Certifying the spin gap of a seven-site cluster with 12 bonds in the attractive Hubbard model

The seven sites have one orbital each, and the 12 bonds are 1–2–3–4–5–6, 1–6, 1–7, 2–4, 2–6, 3–7, 4–6 and 5–7. The Hamiltonian is H = −t Σ hᵢⱼ + U Σ nᵢ↑nᵢ↓, where hᵢⱼ = Σσ (c†ᵢσ cⱼσ + h.c.) hops along a bond. Here t = 1 and U = −4, so energies are in units of t.

For six electrons in this finite lattice model, E(S) is the lowest energy with total spin S. Which spin lies lowest, and by how much?

Bounds are rounded outwards (lower ones down, upper ones up). Gaps and percentages come from the rounded numbers.

The one-electron levels are −3.508, −0.756, −0.618 (twice), 1.618 (twice) and 2.264, so six free electrons leave an open shell, with two in the two orbitals at −0.618. Lieb's theorem for attraction gives a singlet ground state, but not the size of the gap.

S | multiplets | free electrons | E(S) ≤ (numerical eigenvector)
0 | 490 | −9.76 | −17.498
1 | 588 | −9.76 | −15.413
2 | 140 | −7.39 | −10.650
3 | 7 | −2.26 | −2.263

The trial states suggest Δ = E(1) − E(0) ≈ 2.085, but a positive lower bound on Δ needs a lower bound on E(1) above −17.498. We minimize ⟨H⟩ over moments for which ⟨A†B⟩ is a positive semidefinite matrix, and verify the dual solution in interval arithmetic. The sector enters as ⟨A†Z⟩ = 0 for Z = Σnᵢ − 6 and the total Sᶻ − S and S⁺, which annihilate a multiplet's top state. Moments are averaged over the six permutations of the sites that preserve H. Rung 0 draws A and B from 1, cᵢσ, nᵢ, nᵢ↑nᵢ↓, cᵢ↑cᵢ↓ and the spins Sᵢ, and each later rung adds a family, all together with adjoints, spin-rotated images and i ↔ j.

rung | added | moments | seconds | E(0) ≥ | E(1) ≥ | Δ ≥ | Δ ≤
0 | – | 46 and 81 | 0.1 | −21.764 | −17.764 | −0.266 | 6.351
1 | nᵢ↓cᵢ↑ on the 7 sites | 62 and 113 | 0.1 | −18.370 | −16.157 | 1.341 | 2.957
2 | c†ⱼ↓cᵢ↑cᵢ↓ on the 12 bonds | 147 and 279 | 0.3 | −18.314 | −16.075 | 1.423 | 2.901
3 | nᵢcⱼ↑ on the 12 bonds | 274 and 524 | 0.8 | −17.723 | −15.728 | 1.770 | 2.310
4 | c†ᵢσ cⱼσ′ and cᵢσ cⱼσ′ on the 12 bonds | 338 and 704 | 1.1 | −17.719 | −15.715 | 1.783 | 2.306
5 | c†ₖ↓cᵢ↑cᵢ↓ on the 9 pairs i, k two bonds apart | 436 and 901 | 2.2 | −17.658 | −15.584 | 1.914 | 2.245
6 | nᵢcₖ↑ on the 9 pairs i, k two bonds apart | 475 and 986 | 3.5 | −17.606 | −15.517 | 1.981 | 2.193
7 | Sᶻᵢcⱼ↑ + S⁻ᵢcⱼ↓ on the 12 bonds | 673 and 1429 | 9.6 | −17.593 | −15.500 | 1.998 | 2.180

Rung 1 is the first to prove Δ > 0, and the last bracket is 8.7% as wide as the expected gap. For the other spins, rung 0 without the condition on S⁺ gives E(S) ≥ −11.390 for all S ≥ 2. So the ground state is a singlet, and these bounds put every other spin at least 1.998 higher. Here the sectors are small enough for verified Cholesky factorizations of H − E. With the numerical eigenvectors they give −17.4989 ≤ E(0) ≤ −17.4988 and −15.4136 ≤ E(1) ≤ −15.4135, so 2.0852 ≤ Δ ≤ 2.0854. The differences of each rung's two lower bounds, 2.213, 2.239, 1.995, 2.004, 2.074, 2.089 and 2.093 from rung 1 on, are only estimates. At rung 7, a rotation-invariant mixture with only ⟨S²⟩ ≥ 2 has 673 moments and gives E(1) ≥ −16.749, a loss of 1.249. Keeping Sᶻ = 1 but dropping the condition on S⁺ gives −15.500, with no loss at these digits.

Some uncertified moments at rung 7, beside the symmetry-averaged trial states', are:

moment | S = 0, optimum | S = 0, trial | S = 1, optimum | S = 1, trial
⟨Sᶻ₁⟩ | 0.000 | 0.000 | 0.173 | 0.185
⟨Sᶻ₂⟩ | 0.000 | 0.000 | 0.128 | 0.129
⟨Sᶻ₇⟩ | 0.000 | 0.000 | 0.098 | 0.057
⟨h₁₂⟩ | 0.681 | 0.678 | 0.704 | 0.697
⟨h₁₇⟩ | 0.706 | 0.689 | 0.775 | 0.774
⟨h₂₄⟩ | 0.769 | 0.779 | 0.769 | 0.808
electrons per orbital at −0.756 | 1.467 | 1.455 | 1.688 | 1.889
electrons per orbital at −0.618 | 1.135 | 1.138 | 1.064 | 0.979
electrons per orbital at 1.618 | 0.114 | 0.116 | 0.081 | 0.066
electrons per orbital at 2.264 | 0.133 | 0.140 | 0.099 | 0.101

For other values of U the first rungs give these lower bounds on Δ.

U | E(0) ≤ | E(1) ≤ | difference | rung 1 | rung 2 | rung 3 | rung 4 | rung 5 | rung 6 | rung 7
−8 | −27.414 | −22.388 | 5.026 | 3.847 | 3.955 | 4.461 | 4.468 | 4.653 | 4.770 | 4.796
−2 | −13.285 | −12.355 | 0.930 | 0.610 | 0.659 | 0.815 | 0.826 | 0.884 | 0.904 | 0.911
1 | −8.647 | −8.683 | −0.036 | −0.173 | −0.147 | −0.103 | −0.087 | −0.055 | −0.045 | −0.041
2 | −7.811 | −7.765 | 0.046 | −0.427 | −0.387 | −0.280 | −0.236 | −0.116 | −0.042 | 0.001
4 | −6.611 | −6.403 | 0.208 | −0.830 | −0.769 | −0.590 | −0.525 | −0.358 | −0.228 | −0.054
8 | −5.289 | −5.023 | 0.266 | −1.121 | −1.045 | −0.777 | −0.702 | −0.533 | −0.412 | −0.175
16 | −4.245 | −4.056 | 0.189 | −1.198 | −1.137 | −0.782 | −0.636 | −0.507 | −0.430 | −0.227